Weighted clusters for the spin-1/2 Heisenberg model on a 1/3-depleted body-centred cubic lattice, J = (0.2, 0.3, 1)

Spins 1/2 sit on an infinite body-centred cubic lattice with 1/3 of its sites removed. Its 3D cell has four sites (A1, A2, B1, B2), and A2(−1,0,0) is A2 shifted by (−1,0,0) cells. Each cell's ten bonds form three symmetry classes:
class 1, J₁ = 0.2: A1–A2, A1–A2(−1,0,0), A1–A2(0,1,0), A1–A2(−1,1,0) (making sheets)
class 2, J₂ = 0.3: A1–B1, A1–B1(−1,0,0), A2–B2(0,0,1), A2–B2(1,0,1) (making chains)
class 3, J₃ = 1: B1–B2, B1–B2(1,0,0) (making chains)
H = Σ J Sᵢ·Sⱼ counts each bond once, with ħ = 1. Bound the ground-state energy per site, e.

Bounds are rounded outwards (lower ones down, upper ones up), and a tiny safety margin can shift even round values. Unless stated otherwise, gaps and percentages come from the printed numbers.

Let c₁, c₂, c₃ be the means of ⟨S·S⟩ over each class. Then e = 0.2 c₁ + 0.3 c₂ + 0.5 c₃. Adding angular momenta shows c₂ + 2c₃ ≥ −5/4 on a three-arm star (B1, A1, B2, B2(1,0,0)), 4c₁ ≥ −3/2 on a four-arm star (A1, A2, A2(−1,0,0), A2(0,1,0), A2(−1,1,0)) and 2c₂ + 2c₃ ≥ −3/2 on a four-arm star (B1, A1, B2, A1(1,0,0), B2(1,0,0)). Multiplying by 0.2, 0.05 and 0.05 and summing gives e ≥ −0.4000.

Any state bounds e from above. These repeat a unit along the given cell vectors, perhaps with commuting or disjoint gates on top, so that interval arithmetic can evaluate them on the infinite lattice.
optimized unit | repeated by | e ≤
four unentangled spins | (1,0,0) (0,1,0) (0,0,1) | −0.25 + 10⁻⁶
four spins with 10 commuting gates exp(−iθSᶻSᶻ), one a bond, in local axes | (1,0,0) (0,1,0) (0,0,1) | −0.3278
one 16-site cluster | (2,1,0) (1,0,1) (1,−1,−1) | −0.3206
one 16-site cluster joined by three 4-site gates | (2,1,0) (2,−1,0) (0,1,1) | −0.3323

For Anderson's cluster bound, spread one cell's total couplings, 0.8 for c₁, 1.2 for c₂ and 2 for c₃, over the matching terms in a cluster, to make an operator W. Averaged over its symmetry copies, ⟨W⟩ = 4e in the ground state, so e ≥ λ/4 for its lowest eigenvalue λ. The weights can be tuned, and other terms added with weights that cancel over equivalent places, since neither changes that average. These are six of 50 clusters tried with tuned weights, each the best trade-off of bound and simplicity in its size range, except V, picked as a weaker contrast:
I, B1 with its four neighbours and two further sites: B1, A1, A1(1,0,0), B2, B2(1,0,0), A2, A2(0,1,0)
II, a class-2 bond with seven of its eight neighbours: A1, B1, A1(1,0,0), B2, B2(1,0,0), A2, A2(0,1,0), A2(−1,0,0), A2(−1,1,0)
III, a class-2 bond with its eight neighbours and one further site: A1, B1, B1(−1,0,0), B2, A1(1,0,0), B2(1,0,0), A2, A2(0,1,0), B1(1,0,0), A2(−1,0,0), A2(−1,1,0)
IV, B1 with its four neighbours and eight further sites: B1, A1, A1(1,0,0), B2, B2(1,0,0), A2, A2(0,1,0), B1(1,0,0), B1(−1,0,0), A2(1,0,0), A2(−1,0,0), A2(1,1,0), A2(−1,1,0)
V, a class-1 square with seven of its 15 neighbours and two further sites: A1, A2, A1(1,0,0), A2(0,1,0), B1, B1(1,0,0), B1(−1,0,0), B2, B2(1,0,0), B2(0,0,1), B2(1,0,1), B2(0,1,1), B2(1,1,1)
VI, a square with its ten neighbours and two further sites: A1, B1, B2, B1(−1,0,0), B2(1,0,0), B2(−1,0,0), A2(0,0,−1), A2(−1,0,−1), A1(1,0,0), A1(−1,0,0), B1(1,0,0), B1(−2,0,0), A2, A2(−1,0,0), A2(0,1,0), A2(−1,1,0)

The table has certified lower bounds on e, with the number of free weights in brackets. The gap is from a row's best bound to the best trial state's energy, relative to that energy's magnitude, 0.3323.
cluster | sites | bonds by class | equal weights | tuned weights | added pair terms | added four-site terms | gap | seconds
I | 7 | 4+2+2 | −0.3929 | none free | none free | none free | 18% | <0.1
II | 9 | 6+2+2 | −0.3830 | −0.3795 (4) | −0.3795 (10) | −0.3795 (48) | 14% | 0.3
III | 11 | 6+4+4 | −0.3955 | −0.3679 (8) | −0.3619 (21) | not run | 8.9% | 1
IV | 13 | 8+4+4 | −0.3898 | −0.3649 (3) | −0.3584 (9) | not run | 7.9% | 1
V | 13 | 4+8+4 | −0.4065 | −0.3804 (3) | −0.3751 (8) | not run | 13% | 0.8
VI | 16 | 8+10+6 | −0.3741 | −0.3565 (7) | −0.3530 (24) | not run | 6.2% | 24
On VI, tuned weights close 42% of the gap from −0.3741 and added pair terms 8.4%. The 11 sites of III beat the 13 of V by 0.0132.

Number the sites of VI from 1 to 16. Each row's terms share its weight evenly.
for | terms | equal weight | mean in a ground state of that W | tuned weight
c₁ | 1–13, 1–14, 1–15, 1–16 | 0.4 | −0.335 | 0.75
c₁ | 9–13, 9–15, 10–14, 10–16 | 0.4 | −0.392 | 0.05
c₂ | 1–2, 1–4 | 0.24 | −0.249 | 0.6
c₂ | 2–9, 4–10 | 0.24 | −0.285 | 0.27
c₂ | 3–7, 3–8 | 0.24 | −0.292 | 0.29
c₂ | 5–7, 6–8 | 0.24 | −0.253 | 0.04
c₂ | 9–11, 10–12 | 0.24 | −0.309 | 0
c₃ | 2–3, 3–4 | 2/3 | −0.398 | 1.13
c₃ | 2–5, 4–6 | 2/3 | −0.364 | 0.69
c₃ | 5–11, 6–12 | 2/3 | −0.545 | 0.18
Equal weights let c₃ be −0.545 on 5–11 but −0.364 on the equivalent 2–5. Tuning gives these two terms the weights 0.090 and 0.35, and both means become −0.415 in a mixture of the tuned W's lowest states. For total Sᶻ = 0, 1, 2, 3, 4, W's lowest levels are −1.4258, −1.4258, −1.4258, −1.3819, −1.3192, and no other sector goes below the least of them. With these rounded weights, interval Cholesky factorization proves W ≥ −1.4258, so e ≥ −0.3565.

That optimum still tells apart operators that the lattice makes equivalent. Added terms equalize the sets (a), (b) and (c) in turn, each the best of up to four tried, using seven of the 17 further free weights.
set | added terms | mean just before its turn | weight
(a) | S·S on 1–5, 1–6 | 0.195 | −0.01
(a) | S·S on 2–8, 4–7 | 0.199 | −0.2
(a) | S·S on 3–9, 3–10 | 0.198 | 0.1
(a) | S·S on 7–11, 8–12 | 0.237 | 0.11
(b) | S·S on 1–11, 1–12 | −0.191 | 0.04
(b) | S·S on 2–10, 4–9 | −0.191 | 0.04
(b) | S·S on 5–8, 6–7 | −0.218 | −0.08
(c) | S·S on 1–3 | 0.197 | −0.16
(c) | S·S on 2–7, 4–8 | 0.203 | −0.08
(c) | S·S on 5–9, 6–10 | 0.214 | 0.24
The ten earlier weights are now 0.75, 0.05, 0.54, 0.35, 0.25, 0.02, 0.04, 1.17, 0.71, 0.12. With this rounding, W ≥ −1.4166, so e ≥ −0.3542, a gain of 0.0023. With unrounded weights, the three steps bring 52%, 24% and 24% of the gain. The table's −0.3530 comes from a separate certificate, with all 24 free weights tuned to seven decimals.

The best lower bound is the table's entry for VI with added pair terms, whose certificate isn't printed. So −0.3530 ≤ e ≤ −0.3323, which is 0.0823 to 0.1030 below the unentangled state's −0.25. Quantum Monte Carlo on 960 sites at temperature 1/40 gives an uncertified −0.3406 ± 0.0001, 60% of the way from the lower bound to the upper.
uncertified mean | optimum of cluster VI | best trial state | difference × coefficient in e
c₁ | −0.3321 | −0.2525 | 0.0159
c₂ | −0.2664 | −0.2646 | 0.0005
c₃ | −0.4132 | −0.4050 | 0.0041
The last column adds up to 0.0205, which differs from cluster VI's gap of 0.0207 owing to rounding.

Retuning cluster IV, without added terms, at other values of J₁ gives these bounds, beside its uncertified means:
J₁ | e ≥ | c₁ | c₂ | c₃
−0.4 | −0.3968 | 0.24 | −0.30 | −0.42
−0.2 | −0.3495 | 0.23 | −0.31 | −0.42
0 | −0.3052 | −0.01 | −0.32 | −0.42
0.4 | −0.4319 | −0.34 | −0.26 | −0.43
0.6 | −0.5013 | −0.35 | −0.24 | −0.44
1 | −0.6433 | −0.36 | −0.21 | −0.45
Used as a trial state at another J₁, the original ground state has energy e + (c₁)(J₁ − 0.2), which can't be below that row's bound. Since e ≤ −0.3323, J₁ = 1 gives c₁ ≥ (−0.6433 + 0.3323)/0.8 ≥ −0.389 and J₁ = 0 gives c₁ ≤ (−0.3052 + 0.3323)/(−0.2) ≤ −0.135.